Building the Kantorovich potential of four atoms on 13 sites of a diamond lattice

A finite lattice model has four atoms, at most one per site. With coordinates in units of 1/√3, the sites are A (6,1,0), B (5,2,1), C (3,4,1), D (4,1,2), E (0,5,2), F (3,2,3), G (1,4,3), H (2,1,4), J (0,3,4), K (3,0,5), L (1,2,5), M (3,4,5), P (3,2,7). The soft-core pair energy 200/(1 + r⁶/27) is rounded to w = 193, 117, 71, 30, 19, 10, 7, 4, 3, 2, 2, 1, 1, 1 at squared distances r² = 1, 8/3, 11/3, 16/3, 19/3, 8, 9, 32/3, 35/3, 40/3, 43/3, 17, 56/3, 59/3. The mean occupations are ρ = A 0.4, B 0.2, C 0.6, D 0.2, E 0.4, F 0.4, G 0.4, H 0.2, J 0.2, K 0.2, L 0.2, M 0.4, P 0.2. A plan is a mixture of configurations (lists of occupied sites) with these means, and V is the least mean repulsion of any plan. No quantum state with these occupations has less.

The pair energies are
    B   C   D  E   F   G   H   J   K   L   M   P
A 193  19 117  1  19   2   4   1   3   1   2   1
B     117 193  3 117  10  19   3  10   4  10   2
C          71 71 117 117  19  19   4  10  30   2
D              4 193  19 117  10  71  19  19   7
E                 19 193  10 117   2  19  19   2
F                    117 193  71 117 117 117  30
G                         71 193  10 117 117  10
H                            117 193 193  71  71
J                                 19 193  71  19
K                                    117  30 117
L                                        117 117
M                                            117

Given any potential u on the sites, call a configuration's repulsion minus its sum of u its net energy. If c is the lowest of the 715 net energies, averaging gives V ≥ c + Σ u_i ρ_i. Start from the Hartree potential Σ_{j≠i} w_ij ρ_j, rounded: u = A 85, B 250, C 190, D 267, E 167, F 347, G 328, H 293, J 265, K 173, L 283, M 207, P 132. The lowest is BGHP, with c = 183 − 250 − 328 − 293 − 132 = −820, so V ≥ −820 + 900.2 = 80.2.

If every lowest configuration has at most k atoms in a set S, but ρ(S) > k, raising u on S by δ gains δ(ρ(S) − k), until a fuller configuration ties. Each step scans many sets for an S with a large gain. It lists the configurations that are lowest, then one that ties with them soonest and its present net energy.
1. S = ACFK has ρ = 1.6 but gets none from BGHP. BFGP has 1 there, at 286 − 250 − 347 − 328 − 132 = −771, so δ = 49. Now u = (134, 250, 239, 267, 167, 396, 328, 293, 265, 222, 283, 207, 132), c = −820, V ≥ 158.6.
2. S = CDEFGM has ρ = 2.4 but gets at most 2 from BFGP, BGHP, BGJK, BGKM. CDGK has 3 there, at 292 − 239 − 267 − 328 − 222 = −764, so δ = 56. Now u = (134, 250, 295, 323, 223, 452, 384, 293, 265, 222, 283, 263, 132), c = −932, V ≥ 181.
3. S = ACEHKMP has ρ = 2.4 but gets at most 2 from BFGP, BGKM, CDGK, CDGL. BEHM has 3 there, at 132 − 250 − 223 − 293 − 263 = −897, so δ = 35. Now u = (169, 250, 330, 323, 258, 452, 384, 328, 265, 257, 283, 298, 167), c = −1002, V ≥ 195.
4. S = BCF has ρ = 1.2 but gets 1 from BEHM, BGKM, CDGK. BEFM has 2 there, at 285 − 250 − 258 − 452 − 298 = −973, so δ = 29. Now u = (169, 279, 359, 323, 258, 481, 384, 328, 265, 257, 283, 298, 167), c = −1031, V ≥ 200.8.
5. S = ACGHLMP has ρ = 2.4 but gets at most 2 from BEFM, BEHM, BGKM, CDGK. CEHM has 3 there, at 220 − 359 − 258 − 328 − 298 = −1023, so δ = 8. Now u = (177, 279, 367, 323, 258, 481, 392, 336, 265, 257, 291, 306, 175), c = −1047, V ≥ 204.
6. S = ABCFJL has ρ = 2 but gets 1 from BEHM, BGKM, CDGK, CEHM. ACFJ has 4 there, at 246 − 177 − 367 − 481 − 265 = −1044, so δ = 3/3 = 1. Now u = (178, 280, 368, 323, 258, 482, 392, 336, 266, 257, 292, 306, 175), c = −1048, V ≥ 205.
7. S = L has ρ = 0.2 but gets none from ACFJ, AFGP, BEHM, BGKM, CDGK, CEHM. CDEL has 1 there, at 194 − 368 − 323 − 258 − 292 = −1047, so δ = 1. Now u = (178, 280, 368, 323, 258, 482, 392, 336, 266, 257, 293, 306, 175), c = −1048, V ≥ 205.2.

The lowest configurations can now be mixed into ρ, and such a plan attains the bound:
probability | configuration | repulsion | sum of u
0.2 | ACFJ | 19 + 19 + 1 + 117 + 19 + 71 = 246 | 1294
0.2 | AFGP | 19 + 2 + 1 + 117 + 30 + 10 = 179 | 1227
0.2 | BGKM | 10 + 10 + 10 + 10 + 117 + 30 = 187 | 1235
0.2 | CDEL | 71 + 71 + 10 + 4 + 19 + 19 = 194 | 1242
0.2 | CEHM | 71 + 19 + 30 + 10 + 19 + 71 = 220 | 1268
Hence V = 0.2·246 + 0.2·179 + 0.2·187 + 0.2·194 + 0.2·220 = 205.2, which is 244.6 below the mean field, Σ_{i<j} w_ij ρ_i ρ_j = 449.8. Relative to that 244.6, the gap was 51% initially, 9.9% after step 2, 1.8% after step 4 and 0.082% after step 6.